An angle-dependent inverse-square term in three dimensions

(a) In polar coordinates in three dimensions, let K = −∇² − 1/r + V(θ)/r² with V = 2 + 2 cos θ (ħ²/2m = 1). Decide whether K is bounded below on states with L_z = 2, and if so enclose its lowest energy E₀ there.
(b) As in (a), with V = 2 + 4 cos θ.
(c) As in (a), with V = 2 + 9 cos θ.

Bounds are rounded outwards (lower ones down, upper ones up). Gaps and percentages come from the rounded numbers as printed.

(a) Let Λ be the lowest level with L_z = 2 of the angular operator H = L² + V. The radial problem has Λ/r², so by Hardy's inequality K is bounded below in this sector if Λ > −1/4, and not if Λ < −1/4. Writing ψ = f(θ) sin²θ e^(2iϕ) turns H into −Δ + V on f, where Δf = f″ + 5f′ cot θ, with weight sin⁵θ, and V gains the constant 6. With c = cos θ ∈ [−1, 1] and the constant 6 included, V = 2c + 8.

For real W(θ), integrating ‖f′ + Wf‖² by parts gives H = A†A + U, with A = d/dθ + W and U = V + div W − W², where div W = W′ + 5W cot θ. As A†A ≥ 0, Λ ≥ inf U, and a number lies under U if the difference can be written with no negative term. With W = a sin θ, U = a²c² + (6a + 2)c + 8 − a², and inf U is largest near a = −0.329. For W = −(1/3) sin θ,
  div W = −2c and W² = 1/9 − c²/9
  U = c²/9 + 71/9
  U − 71/9 = c²/9 ≥ 0
so Λ ≥ 71/9 > 7.888888.

Take f = 1 − c/3, so that f′ = (1/3) sin θ. Averaging over the normalized measure, ⟨cⁿ⁺²⟩/⟨cⁿ⟩ = (n + 1)/(n + 7) and odd moments vanish, so ⟨c²⟩ = 1/7. Then
  norm = ⟨c²/9 − 2c/3 + 1⟩ = 1/63 + 1 = 64/63
  kinetic = ⟨−c²/9 + 1/9⟩ = −1/63 + 1/9 = 2/21
  potential = ⟨2c³/9 − 4c²/9 − 10c/3 + 8⟩ = −4/63 + 8 = 500/63
and Λ ≤ (2/21 + 500/63)/(64/63) = 253/32 = 7.90625.

So K is bounded below in this sector. Its Friedrichs extension has E₀ = −1/(1 + 2√(Λ + 1/4))², which increases with Λ: E₀ ≥ −1/(1 + 2√(293/36))² = −1/(1 + √293/3)² > −0.022239 and E₀ ≤ −1/(1 + 2√(261/32))² = −1/(1 + 3√58/4)² < −0.022198.

So −0.022239 ≤ E₀ ≤ −0.022198, a gap of 0.18% of the binding energy. Numerically (uncertified) E₀ ≈ −0.0222002. On the same scale the lower bound misses it by 0.17%, and the upper by under 0.1%.

(b) With c = cos θ ∈ [−1, 1] and the constant 6 included, V = 4c + 8.

With W = a sin θ, U = a²c² + (6a + 4)c + 8 − a², and inf U is largest near a = −0.639. For W = −(5/8) sin θ,
  div W = −15c/4 and W² = 25/64 − 25c²/64
  U = 25c²/64 + c/4 + 487/64
  U − 227/30 = 25c²/64 + c/4 + 41/960 = (25/64)(c + 8/25)² + 13/4800 ≥ 0
so Λ ≥ 227/30 > 7.566666.

Take f = 1 − 2c/3 + c²/4, so that f′ = (2/3 − c/2) sin θ. Averaging over the normalized measure, ⟨cⁿ⁺²⟩/⟨cⁿ⟩ = (n + 1)/(n + 7) and odd moments vanish, so ⟨c²⟩ = 1/7 and ⟨c⁴⟩ = 1/21. Then
  norm = ⟨c⁴/16 − c³/3 + 17c²/18 − 4c/3 + 1⟩ = 1/336 + 17/126 + 1 = 1147/1008
  kinetic = ⟨−c⁴/4 + 2c³/3 − 7c²/36 − 2c/3 + 4/9⟩ = −1/84 − 1/36 + 4/9 = 17/42
  potential = ⟨c⁵/4 − 5c⁴/6 + 10c³/9 + 20c²/9 − 20c/3 + 8⟩ = −5/126 + 20/63 + 8 = 149/18
and Λ ≤ (17/42 + 149/18)/(1147/1008) = 8752/1147 < 7.630341.

So K is bounded below in this sector. Its Friedrichs extension has E₀ = −1/(1 + 2√(Λ + 1/4))², which increases with Λ: E₀ ≥ −1/(1 + 2√(469/60))² > −0.023015 and E₀ ≤ −1/(1 + 2√(36155/4588))² < −0.022857.

So −0.023015 ≤ E₀ ≤ −0.022857, a gap of 0.69% of the binding energy. Numerically (uncertified) E₀ ≈ −0.0228609. On the same scale the lower bound misses it by 0.67%, and the upper by 0.017%.

(c) With c = cos θ ∈ [−1, 1] and the constant 6 included, V = 9c + 8.

With W = (bc + a) sin θ, U = b²c⁴ + 2abc³ + (a² − b² + 7b)c² + (−2ab + 6a + 9)c − a² − b + 8, and inf U is largest near a = −1.38 and b = −0.176. For W = (−9c/50 − 139/100) sin θ,
  div W = −63c²/50 − 417c/50 + 9/50 and W² = −81c⁴/2500 − 1251c³/2500 − 18997c²/10000 + 1251c/2500 + 19321/10000
  U = 81c⁴/2500 + 1251c³/2500 + 6397c²/10000 + 399c/2500 + 62479/10000
  U − 187/30 = (c + 1/6)²[(c + 1)(81c/2500 + 1143/2500) + 678/96875] + (2209/193750)(c − 18/47)² ≥ 0
so Λ ≥ 187/30 > 6.233333.

Take f = 1 − 3c/2 + 3c²/4, so that f′ = (3/2 − 3c/2) sin θ. Averaging over the normalized measure, ⟨cⁿ⁺²⟩/⟨cⁿ⟩ = (n + 1)/(n + 7) and odd moments vanish, so ⟨c²⟩ = 1/7 and ⟨c⁴⟩ = 1/21. Then
  norm = ⟨9c⁴/16 − 9c³/4 + 15c²/4 − 3c + 1⟩ = 3/112 + 15/28 + 1 = 25/16
  kinetic = ⟨−9c⁴/4 + 9c³/2 − 9c/2 + 9/4⟩ = −3/28 + 9/4 = 15/7
  potential = ⟨81c⁵/16 − 63c⁴/4 + 63c³/4 + 3c² − 15c + 8⟩ = −3/4 + 3/7 + 8 = 215/28
and Λ ≤ (15/7 + 215/28)/(25/16) = 44/7 < 6.285715.

So K is bounded below in this sector. Its Friedrichs extension has E₀ = −1/(1 + 2√(Λ + 1/4))², which increases with Λ: E₀ ≥ −1/(1 + 2√(389/60))² > −0.026941 and E₀ ≤ −1/(1 + 2√(183/28))² < −0.026760.

So −0.026941 ≤ E₀ ≤ −0.026760, a gap of 0.68% of the binding energy. Numerically (uncertified) E₀ ≈ −0.0268030. On the same scale the lower bound misses it by 0.51%, and the upper by 0.16%.